A particle in a polyomino of 14 squares

· · A · · ·
· · B C · ·
· · D E F G
· H I J · K
L M N · · ·

A to N are unit squares. Bound the lowest eigenvalue λ of the continuum −∇² in the lettered region, with ψ = 0 on its walls. Where is the coarse lower bound's slack?

Bounds are rounded outwards (lower ones down, upper ones up). Gaps come from the printed bounds.

Enlarging the region lowers λ, so the enclosing 6×5 box gives λ ≥ π²(1/36 + 1/25) ≥ 0.6689. Rounding it into a disc of the same area 14 also lowers it (Faber–Krahn), so λ ≥ 2.4048²π/14 ≥ 1.297. Along a wall-to-wall chord of length ℓ, the kinetic energy is at least π²/ℓ² per unit probability. Summed over the axis-parallel chords through a point, 1/ℓ² is 1/25 + 1/16 = 41/400 in D; 1/25 + 1/9 = 34/225 in I and N; 1/16 + 1/9 = 25/144 in E; 1/9 + 1/9 = 2/9 in J; 1/25 + 1/4 = 29/100 in B; 1/16 + 1/4 = 5/16 in G; and no less in A, C, F, H, K, L and M. So λ ≥ 41π²/400 ≥ 1.011.

The inscribed 2×3 rectangle BCDEIJ gives λ ≤ 13π²/36 ≤ 3.565. A better trial state mixes the normalized ground states of three rectangles, each extended by zero: u₁ on BCDEIJ (2×3, level 3.565), u₂ on HIMN (2×2, level 4.935) and u₃ on DEFG (4×1, level 10.49). Where they overlap, (∫uᵢuⱼ, ∫∇uᵢ·∇uⱼ) is (0.0593, −0.353) for u₁u₂; (0.429, 0.737) for u₁u₃. These are rounded to the safe side, and ψ = 10u₁ + 3u₂ + u₃ has ∫ψ² ≥ 122.138 and ∫|∇ψ|² ≤ 404.965, so λ ≤ 3.316.

Hersch's method gives each shared edge its own number p, and adds p∫ψ² over that edge to the energy on one side and −p∫ψ² on the other, which changes nothing in total. Each square then separates into intervals with these Robin coefficients at their ends (∞ at walls), and λ is at least the lowest square's level. The table gives each interval's two coefficients and its ground state, with rounded constants and coordinates measured within the square, and adds up the exact levels, each rounded down.

square | x ends: ground state | y ends: ground state | level ≥
A | (∞, ∞): sin(πx) | (−2.7, ∞): sinh(2.67(1−y)) | 9.869 − 7.153 = 2.716
B | (∞, 0): sin(πx/2) | (−0.6, 2.7): sin(0.529(1−y) + 0.19) | 2.467 + 0.280 = 2.747
C | (0, ∞): cos(πx/2) | (−0.9, ∞): sin(0.542(1−y)) | 2.467 + 0.294 = 2.761
D | (∞, 0): sin(πx/2) | (−0.3, 0.6): sin(0.330(1−y) + 0.50) | 2.467 + 0.109 = 2.576
E | (0, 2.7): cos(1.16x) | (0.5, 0.9): cos(1.11y − 0.42) | 1.354 + 1.225 = 2.579
F | (−2.7, 1.9): cosh(2.70(1−x) + 0.87) | (∞, ∞): sin(πy) | −7.313 + 9.869 = 2.556
G | (−1.9, ∞): sinh(1.80(1−x)) | (2.7, ∞): sin(2.41(1−y)) | −3.236 + 5.819 = 2.583
H | (∞, −1.1): sinh(0.553x) | (0.2, ∞): sin(1.69(1−y)) | −0.307 + 2.851 = 2.544
I | (1.1, 0.5): cos(1.16x − 0.76) | (1.2, 0.3): cos(1.10y − 0.83) | 1.353 + 1.203 = 2.556
J | (−0.5, ∞): sin(1.17(1−x)) | (∞, −0.5): sin(1.17y) | 1.358 + 1.358 = 2.716
K | (∞, ∞): sin(πx) | (∞, −2.7): sinh(2.67y) | 9.869 − 7.153 = 2.716
L | (∞, −2.7): sinh(2.67x) | (∞, ∞): sin(πy) | −7.153 + 9.869 = 2.716
M | (2.7, −0.4): sin(0.822x + 0.30) | (∞, −0.2): sin(1.43y) | 0.676 + 2.050 = 2.726
N | (0.4, ∞): sin(1.79(1−x)) | (∞, −1.2): sinh(0.790y) | 3.206 − 0.625 = 2.581

Hence λ ≥ 2.544, set by H. Subdividing tightens this. Each row below uses the optimal p on its grid for the lower bound, and Rayleigh–Ritz with piecewise biquadratic functions for the upper one. Graded parts grow as 1:3:5:… from both ends.

parts per side | numbers p | functions | lower | upper | gap/upper | time
1 | 16 | 33 | 2.609 | 3.014 | 13% | 8 ms
2 equal | 88 | 177 | 2.768 | 2.977 | 7.0% | 20 ms
4 equal | 400 | 801 | 2.865 | 2.961 | 3.2% | 50 ms
8 equal | 1696 | 3393 | 2.912 | 2.955 | 1.5% | 0.2 s
8 graded | 1696 | 3393 | 2.928 | 2.951 | 0.78% | 0.2 s
16 graded | 6976 | 13953 | 2.9438 | 2.9502 | 0.22% | 0.8 s

The certificate's 2.544 closes 75% of the gap between Faber–Krahn's 1.297 and the upper bound 2.9502.

With undivided squares, the best p makes all 14 levels equal, and their Lagrange multipliers act as probabilities. On the best trial state the 14 inequalities have a total slack of 2.9502 − 2.609 ≈ 0.34. The shares, uncertified, are:

square | multiplier | trial probability | slack
E | 23.9% | 26.5% | 18.7%
D | 18.4% | 22.5% | 6.9%
I | 24.2% | 19.5% | 49.8%
J | 9.2% | 9.8% | 6.1%
B | 5.1% | 6.6% | 4.1%
C | 5.2% | 6.6% | 2.4%
H | 4.7% | 2.9% | 4.6%
N | 4.1% | 2.7% | 3.3%
M | 3.8% | 1.9% | 1.6%
F | 1.1% | 0.8% | 1.8%
A | 0.2% | 0.1% | 0.5%
the other three together | 0.1% | 0.1% | 0.2%